Ground-state bootstrap of a ring of double wells with one diagonal

On the whole of ℝ⁴, with ħ = 1, H = ½(p_x² + p_y² + p_z² + p_w²) + V and
  V = −0.5(x² + y² + z² + w²) + 0.5(x⁴ + y⁴ + z⁴ + w⁴) − 0.5xw + 0.5[(x − y)⁴ + (x − z)⁴ + (y − z)⁴ + (z − w)⁴].
Bound the ground energy E₀ on both sides.

Bounds, including derived ones, are rounded outwards (lower ones down, upper ones up). Widths, growth factors and percentages come from the printed numbers, and keep two significant digits.

Expanded, V = 1.5x⁴ − 2x³y − 2x³z + 3x²y² + 3x²z² − 2xy³ − 2xz³ + 1.5y⁴ − 2y³z + 3y²z² − 2yz³ + 2z⁴ − 2z³w + 3z²w² − 2zw³ + w⁴ − 0.5x² − 0.5xw − 0.5y² − 0.5z² − 0.5w². The ground state is invariant under (x, y, z, w) → (−x, −y, −z, −w). The partial derivatives of V are
  V_x = 6x³ − 6x²y − 6x²z + 6xy² + 6xz² − 2y³ − 2z³ − x − 0.5w
  V_y = −2x³ + 6x²y − 6xy² + 6y³ − 6y²z + 6yz² − 2z³ − y
  V_z = −2x³ + 6x²z − 6xz² − 2y³ + 6y²z − 6yz² + 8z³ − 6z²w + 6zw² − 2w³ − z
  V_w = −2z³ + 6z²w − 6zw² + 4w³ − 0.5x − w
Stationarity, ⟨[H, O]⟩ = 0, gives
  O = xp_x: ⟨p_x²⟩ = 6⟨x⁴⟩ − 6⟨x³y⟩ − 6⟨x³z⟩ + 6⟨x²y²⟩ + 6⟨x²z²⟩ − 2⟨xy³⟩ − 2⟨xz³⟩ − ⟨x²⟩ − 0.5⟨xw⟩
  O = yp_y: ⟨p_y²⟩ = −2⟨x³y⟩ + 6⟨x²y²⟩ − 6⟨xy³⟩ + 6⟨y⁴⟩ − 6⟨y³z⟩ + 6⟨y²z²⟩ − 2⟨yz³⟩ − ⟨y²⟩
  O = zp_z: ⟨p_z²⟩ = −2⟨x³z⟩ + 6⟨x²z²⟩ − 6⟨xz³⟩ − 2⟨y³z⟩ + 6⟨y²z²⟩ − 6⟨yz³⟩ + 8⟨z⁴⟩ − 6⟨z³w⟩ + 6⟨z²w²⟩ − 2⟨zw³⟩ − ⟨z²⟩
  O = wp_w: ⟨p_w²⟩ = −2⟨z³w⟩ + 6⟨z²w²⟩ − 6⟨zw³⟩ + 4⟨w⁴⟩ − 0.5⟨xw⟩ − ⟨w²⟩
  O = xp_y − yp_x: −2⟨x⁴⟩ + 6⟨x²yz⟩ − 6⟨xy²z⟩ − 2⟨xz³⟩ + 2⟨y⁴⟩ + 2⟨yz³⟩ + 0.5⟨yw⟩ = 0
  O = xp_z − zp_x: −2⟨x⁴⟩ + 6⟨x²yz⟩ − 2⟨xy³⟩ − 6⟨xyz²⟩ + 2⟨xz³⟩ − 6⟨xz²w⟩ + 6⟨xzw²⟩ − 2⟨xw³⟩ + 2⟨y³z⟩ + 2⟨z⁴⟩ + 0.5⟨zw⟩ = 0
So E₀ = ⟨ε⟩, with ε = 4.5x⁴ − 6x³y − 6x³z + 9x²y² + 9x²z² − 6xy³ − 6xz³ + 4.5y⁴ − 6y³z + 9y²z² − 6yz³ + 6z⁴ − 6z³w + 9z²w² − 6zw³ + 3w⁴ − x² − xw − y² − z² − w².

Every state has ⟨O†O⟩ ≥ 0, and the ground state also has ⟨O†[H, O]⟩ ≥ 0, as O cannot lower its energy. For O = ∂_x + W, with a polynomial W, these are ⟨P⟩ ≥ 0 and ⟨N⟩ ≥ 0, where
  P = xV_x + W² − W_x, N = ½V_xx − 2WV_x + 0.5|∇W|², and likewise in the other variables.

From below:
  O = ∂_x + 1.6x − 0.6y − 0.5z − 0.3w: P₁ = 6x⁴ − 6x³y − 6x³z + 6x²y² + 6x²z² − 2xy³ − 2xz³ + 1.56x² − 1.92xy − 1.6xz − 1.46xw + 0.36y² + 0.6yz + 0.36yw + 0.25z² + 0.3zw + 0.09w² − 1.6
  O = ∂_y − 0.6x + 1.6y − 0.4z − 0.1w: P₂ = −2x³y + 6x²y² − 6xy³ + 6y⁴ − 6y³z + 6y²z² − 2yz³ + 0.36x² − 1.92xy + 0.48xz + 0.12xw + 1.56y² − 1.28yz − 0.32yw + 0.16z² + 0.08zw + 0.01w² − 1.6
  O = ∂_z − 0.5x − 0.4y + 2z − 0.5w: P₃ = −2x³z + 6x²z² − 6xz³ − 2y³z + 6y²z² − 6yz³ + 8z⁴ − 6z³w + 6z²w² − 2zw³ + 0.25x² + 0.4xy − 2xz + 0.5xw + 0.16y² − 1.6yz + 0.4yw + 3z² − 2zw + 0.25w² − 2
  O = ∂_w − 0.3x − 0.1y − 0.5z + 1.2w: P₄ = −2z³w + 6z²w² − 6zw³ + 4w⁴ + 0.09x² + 0.06xy + 0.3xz − 1.22xw + 0.01y² + 0.1yz − 0.24yw + 0.25z² − 1.2zw + 0.44w² − 1.2
  ε − 0.5P₁ − 0.5P₂ − 0.5P₃ − 0.5P₄ = 1.5x⁴ − 2x³y − 2x³z + 3x²y² + 3x²z² − 2xy³ − 2xz³ + 1.5y⁴ − 2y³z + 3y²z² − 2yz³ + 2z⁴ − 2z³w + 3z²w² − 2zw³ + w⁴ − 2.13x² + 1.69xy + 1.41xz + 0.03xw − 2.045y² + 1.09yz − 0.1yw − 2.83z² + 1.41zw − 1.395w² + 3.2
This is 1.66 plus a sum of squares, whose exact Gram matrix has size 11.
Hence E₀ ≥ 1.66.

From above:
  O = ∂_x + 2.9x − 0.3y − 0.2z − 0.2w: N₅ = −34.8x⁴ + 38.4x³y + 37.2x³z + 2.4x³w − 38.4x²y² − 6x²yz − 2.4x²yw − 37.2x²z² − 2.4x²zw + 15.2xy³ + 2.4xy²z + 2.4xy²w + 3.6xyz² + 14xz³ + 2.4xz²w − 1.2y⁴ − 0.8y³z − 0.8y³w − 1.2yz³ − 0.8z⁴ − 0.8z³w + 14.8x² − 6.6xy − 6.4xz + 2.5xw + 3y² − 0.3yw + 3z² − 0.2zw − 0.2w² + 3.79
  O = ∂_y − 0.3x + 3y − 0.1z − 0.1w: N₆ = −1.2x⁴ + 15.6x³y − 0.4x³z − 0.4x³w − 39.6x²y² + 1.2x²yz + 1.2x²yw + 39.6xy³ − 4.8xy²z − 1.2xy²w + 3.6xyz² − 1.2xz³ − 36y⁴ + 37.2y³z + 1.2y³w − 37.2y²z² − 1.2y²zw + 13.2yz³ + 1.2yz²w − 0.4z⁴ − 0.4z³w + 3x² − 6.6xy + 15y² − 6.2yz − 0.2yw + 3z² + 4.055
  O = ∂_z − 0.2x − 0.1y + 3.5z − 0.2w: N₇ = −0.8x⁴ − 0.4x³y + 16.4x³z − 0.8x³w + 1.2x²yz − 44.4x²z² + 2.4x²zw − 0.8xy³ + 2.4xy²z − 3.6xyz² + 45.2xz³ − 4.8xz²w + 2.4xzw² − 0.8xw³ − 0.4y⁴ + 15.2y³z − 0.8y³w − 43.2y²z² + 2.4y²zw + 43.6yz³ − 3.6yz²w + 1.2yzw² − 0.4yw³ − 56z⁴ + 45.2z³w − 44.4z²w² + 16.4zw³ − 0.8w⁴ + 3x² − 6.4xz + 3y² − 6.2yz + 19z² − 6.4zw + 3w² + 5.67
  O = ∂_w − 0.2x − 0.1y − 0.2z + 2.6w: N₈ = −0.8xz³ + 2.4xz²w − 2.4xzw² + 1.6xw³ − 0.4yz³ + 1.2yz²w − 1.2yzw² + 0.8yw³ − 0.8z⁴ + 12.8z³w − 33.6z²w² + 32.8zw³ − 20.8w⁴ − 0.2x² − 0.1xy − 0.2xz + 2.2xw − 0.2yw + 3z² − 6.4zw + 11.2w² + 2.925
  −ε − 0.17N₅ − 0.17N₆ − 0.13N₇ − 0.18N₈ = 1.724x⁴ − 3.128x³y − 2.388x³z − 0.236x³w + 4.26x²y² + 0.66x²yz + 0.204x²yw + 3.096x²z² + 0.096x²zw − 3.212xy³ + 0.096xy²z − 0.204xy²w − 0.756xyz² − 1.908xz³ − 0.216xz²w + 0.12xzw² − 0.184xw³ + 1.876y⁴ − 2.164y³z + 0.036y³w + 2.94y²z² − 0.108y²zw − 1.636yz³ + 0.048yz²w + 0.06yzw² − 0.092yw³ + 1.628z⁴ − 1.976z³w + 2.82z²w² − 2.036zw³ + 0.848w⁴ − 2.38x² + 2.262xy + 1.956xz + 0.179xw − 2.45y² + 1.86yz + 0.121yw − 3.03z² + 2.018zw − 1.372w² − 2.59725
This is −4.45 plus a sum of squares, whose exact Gram matrix has size 11.
Hence E₀ ≤ 4.45.

Give weight 1 to x, y, z and w and weight 2 to each momentum. Both conditions, for all O up to a total weight, and stationarity, for products of two such O, form a semidefinite program in the moments. Its least and greatest ⟨H⟩ bound E₀, and its duals are checked exactly. The width between the bounds is relative to the zero-point energy, E₀ − min V ≈ 3.58.

constraints | free moments | lower | upper | width | seconds
⟨V⟩ with position moments only | 45 | −0.8117 | none | — | 0.06
weight 2, without ⟨O†[H, O]⟩ ≥ 0 | 39 | 1.87 | none | — | 0.08
weight 2 (19 operators) | 39 | 1.87 | 3.88 | 0.56 | 0.2
weight 3 (55 operators) | 143 | 2.761 | 2.91 | 0.042 | 3

Trial states give E₀ ≤ 3.19 (Hartree product) and E₀ ≤ 2.773 (20 oscillator states a variable). The bootstrap's upper bound passes the first at weight 3.

With constraints left out at weight 3, each bound's distance from the opposite end of the best interval, [2.761, 2.773], grows by the factor in brackets:

restriction | lower | upper
no O above weight 2 mixes three variables | 2.760 (×1.1) | 2.92 (×1.1)
⟨O†O⟩ only without momenta | 0.48 (×190) | 3.74 (×6.6)
⟨O†O⟩ only to weight 2 | 1.87 (×75) | 3.88 (×7.5)
no O of weight 3 acts on z | 2.43 (×29) | 3.32 (×3.8)
no O of weight 3 acts on w | 2.51 (×22) | 3.04 (×1.9)

The same constraints bound other means. The further columns are uncertified.

mean of | certified at weight 3 | a loose optimum at weight 2, without ⟨O†[H, O]⟩ ≥ 0 | Hartree product state
x² | [0.310, 0.370] | 0.51 | 0.22
y² | [0.301, 0.353] | 0.47 | 0.22
z² | [0.275, 0.328] | 0.41 | 0.18
w² | [0.346, 0.412] | 0.58 | 0.28
xy | [0.117, 0.174] | 0.26 | 0 within 10⁻⁴
zw | [0.111, 0.172] | 0.24 | 0 within 10⁻⁴
yw | [0.065, 0.129] | 0.19 | 0 within 10⁻⁴
x⁴ | [0.281, 0.353] | 0.34 | 0.14
p_x² | [1.033, 1.102] | 0.81 | 1.14

The covariance of x and y is in [0.117, 0.174], so they are correlated. O = x + 0.83y + 0.85z + 0.9w − 0.09x³ has zero mean, ⟨O[H, O]⟩ ≤ 1.5377 and ⟨O²⟩ ≥ 1.9117, so E₁ − E₀ ≤ 0.805 (diagonalization gives 0.692). A Gaussian with variances 0.22, 0.22, 0.18 and 0.27 gives E₀ ≤ 3.227, above the best upper bound by 13% of the zero-point energy.